Ground-state bootstrap of a Fermi–Pasta–Ulam–Tsingou chain with fixed ends

On the whole of ℝ², with ħ = 1, H = ½(p_x² + p_y²) + V and
  V = 0.5[x² + (y − x)² + y²] + [x³ + (y − x)³ − y³] + 0.5[x⁴ + (y − x)⁴ + y⁴] − x².
Bound the ground energy E₀ on both sides.

Bounds, including derived ones, are rounded outwards (lower ones down, upper ones up). Widths, growth factors and percentages come from the printed numbers, and keep two significant digits.

Expanded, V = x⁴ − 2x³y + 3x²y² − 2xy³ + y⁴ + 3x²y − 3xy² − xy + y². The partial derivatives of V are
  V_x = 4x³ − 6x²y + 6xy² − 2y³ + 6xy − 3y² − y
  V_y = −2x³ + 6x²y − 6xy² + 4y³ + 3x² − 6xy − x + 2y
Stationarity, ⟨[H, O]⟩ = 0, gives
  O = xp_x: ⟨p_x²⟩ = 4⟨x⁴⟩ − 6⟨x³y⟩ + 6⟨x²y²⟩ − 2⟨xy³⟩ + 6⟨x²y⟩ − 3⟨xy²⟩ − ⟨xy⟩
  O = yp_y: ⟨p_y²⟩ = −2⟨x³y⟩ + 6⟨x²y²⟩ − 6⟨xy³⟩ + 4⟨y⁴⟩ + 3⟨x²y⟩ − 6⟨xy²⟩ − ⟨xy⟩ + 2⟨y²⟩
  O = p_x: 4⟨x³⟩ − 6⟨x²y⟩ + 6⟨xy²⟩ − 2⟨y³⟩ + 6⟨xy⟩ − 3⟨y²⟩ − ⟨y⟩ = 0
  O = p_y: −2⟨x³⟩ + 6⟨x²y⟩ − 6⟨xy²⟩ + 4⟨y³⟩ + 3⟨x²⟩ − 6⟨xy⟩ − ⟨x⟩ + 2⟨y⟩ = 0
So E₀ = ⟨ε⟩, with ε = 3x⁴ − 6x³y + 9x²y² − 6xy³ + 3y⁴ + 7.5x²y − 7.5xy² − 2xy + 2y².

Every state has ⟨O†O⟩ ≥ 0, and the ground state also has ⟨O†[H, O]⟩ ≥ 0, as O cannot lower its energy. For O = ∂_x + W, with a polynomial W, these are ⟨P⟩ ≥ 0 and ⟨N⟩ ≥ 0, where
  P = xV_x + W² − W_x, N = ½V_xx − 2WV_x + 0.5|∇W|², and likewise in the other variables.

From below:
  O = ∂_x + 1.3x − 0.7y + 0.1x² + 1.1xy − 0.6y²: P₁ = 4.01x⁴ − 5.78x³y + 7.09x²y² − 3.32xy³ + 0.36y⁴ + 0.26x³ + 8.72x²y − 6.1xy² + 0.84y³ + 1.69x² − 2.82xy + 0.49y² − 0.2x − 1.1y − 1.3
  O = ∂_y + 0.2 − 0.6x + 1.9y + 0.6x² − 0.8xy − 0.4y²: P₂ = 0.36x⁴ − 2.96x³y + 6.16x²y² − 5.36xy³ + 4.16y⁴ − 0.72x³ + 6.24x²y − 8.56xy² − 1.52y³ + 0.6x² − 3.6xy + 5.45y² + 0.56x + 1.56y − 1.86
  ε − 0.5P₁ − 0.5P₂ = 0.815x⁴ − 1.63x³y + 2.375x²y² − 1.66xy³ + 0.74y⁴ + 0.23x³ + 0.02x²y − 0.17xy² + 0.34y³ − 1.145x² + 1.21xy − 0.97y² − 0.18x − 0.23y + 1.58
This equals 1.12 + vᵀGv, where the positive pivots of G's Gaussian elimination show that it is a sum of squares:
  v = (y², xy, x², y, x, 1), G = [0.74, −0.83, 0.686, 0.17, 0.11, −0.522; −0.83, 1.003, −0.815, −0.195, −0.134, 0.596; 0.686, −0.815, 0.815, 0.144, 0.115, −0.592; 0.17, −0.195, 0.144, 0.074, 0.009, −0.115; 0.11, −0.134, 0.115, 0.009, 0.039, −0.09; −0.522, 0.596, −0.592, −0.115, −0.09, 0.46], pivots ≈ 0.74, 0.072, 0.15, 0.033, 0.013, 0.014
Hence E₀ ≥ 1.12.

Give weight 1 to x and y and weight 2 to each momentum. Both conditions, for all O up to a total weight, and stationarity, for products of two such O, form a semidefinite program in the moments. Its least and greatest ⟨H⟩ bound E₀, and its duals are checked exactly. The width between the bounds is relative to the zero-point energy, E₀ − min V ≈ 2.02.

constraints | free moments | lower | upper | width | seconds
⟨V⟩ with position moments only | 14 | −0.4900 | none | — | 0.02
weight 2, without ⟨O†[H, O]⟩ ≥ 0 | 11 | 1.20 | none | — | 0.02
weight 2 (8 operators) | 15 | 1.20 | 2.23 | 0.51 | 0.04
weight 3 (16 operators) | 33 | 1.5237 | 1.615 | 0.045 | 0.1
weight 4 (30 operators) | 50 | 1.532979 | 1.5346 | 8.0×10⁻⁴ | 0.5
weight 5 (50 operators) | 83 | 1.53304070 | 1.5330437 | 1.5×10⁻⁶ | 2
weight 6 (80 operators) | 113 | 1.53304091 | 1.53304093 | 9.9×10⁻⁹ | 10

Trial states give E₀ ≤ 1.71 (Hartree product) and E₀ ≤ 1.53304092 (44 oscillator states a variable). The bootstrap's upper bound passes the first at weight 3.

With constraints left out at weight 4, each bound's distance from the opposite end of the best interval, [1.53304091, 1.53304092], grows by the factor in brackets:

restriction | lower | upper
no product of two momenta | 1.53236 (×11) | 1.5363 (×2.1)
no O above weight 2 mixes variables | 1.511 (×360) | 1.615 (×53)
⟨O†[H, O]⟩ ≥ 0 only to weight 3, stationarity kept | 1.5253 (×130) | 1.610 (×49)
no O of weight 4 acts on x | 1.5285 (×73) | 1.582 (×31)
no O of weight 4 acts on y | 1.5304 (×43) | 1.571 (×24)

The same constraints bound other means. The further columns are uncertified.

mean of | certified at weight 4 | a loose optimum at weight 2, without ⟨O†[H, O]⟩ ≥ 0 | Hartree product state
x | [−0.0267, −0.0243] | −0.13 | 0.099
y | [−0.0737, −0.0723] | −0.17 | −0.083
x² | [0.3679, 0.3708] | 0.64 | 0.27
y² | [0.27821, 0.27917] | 0.35 | 0.22
xy | [0.1214, 0.1230] | 0.21 | −0.0082
x⁴ | [0.3836, 0.3867] | 0.56 | 0.20
p_x² | [0.8614, 0.8636] | 0.56 | 0.99

The covariance of x and y is in [0.1194, 0.1213], so they are correlated. The variance of y is at least 0.272, so the dipole sum rule makes its polarizability at least 4 × 0.272² ≥ 0.295. A Gaussian with variances 0.25 and 0.21, centred at (0.09, −0.08), gives E₀ ≤ 1.727, above the best upper bound by 9.6% of the zero-point energy.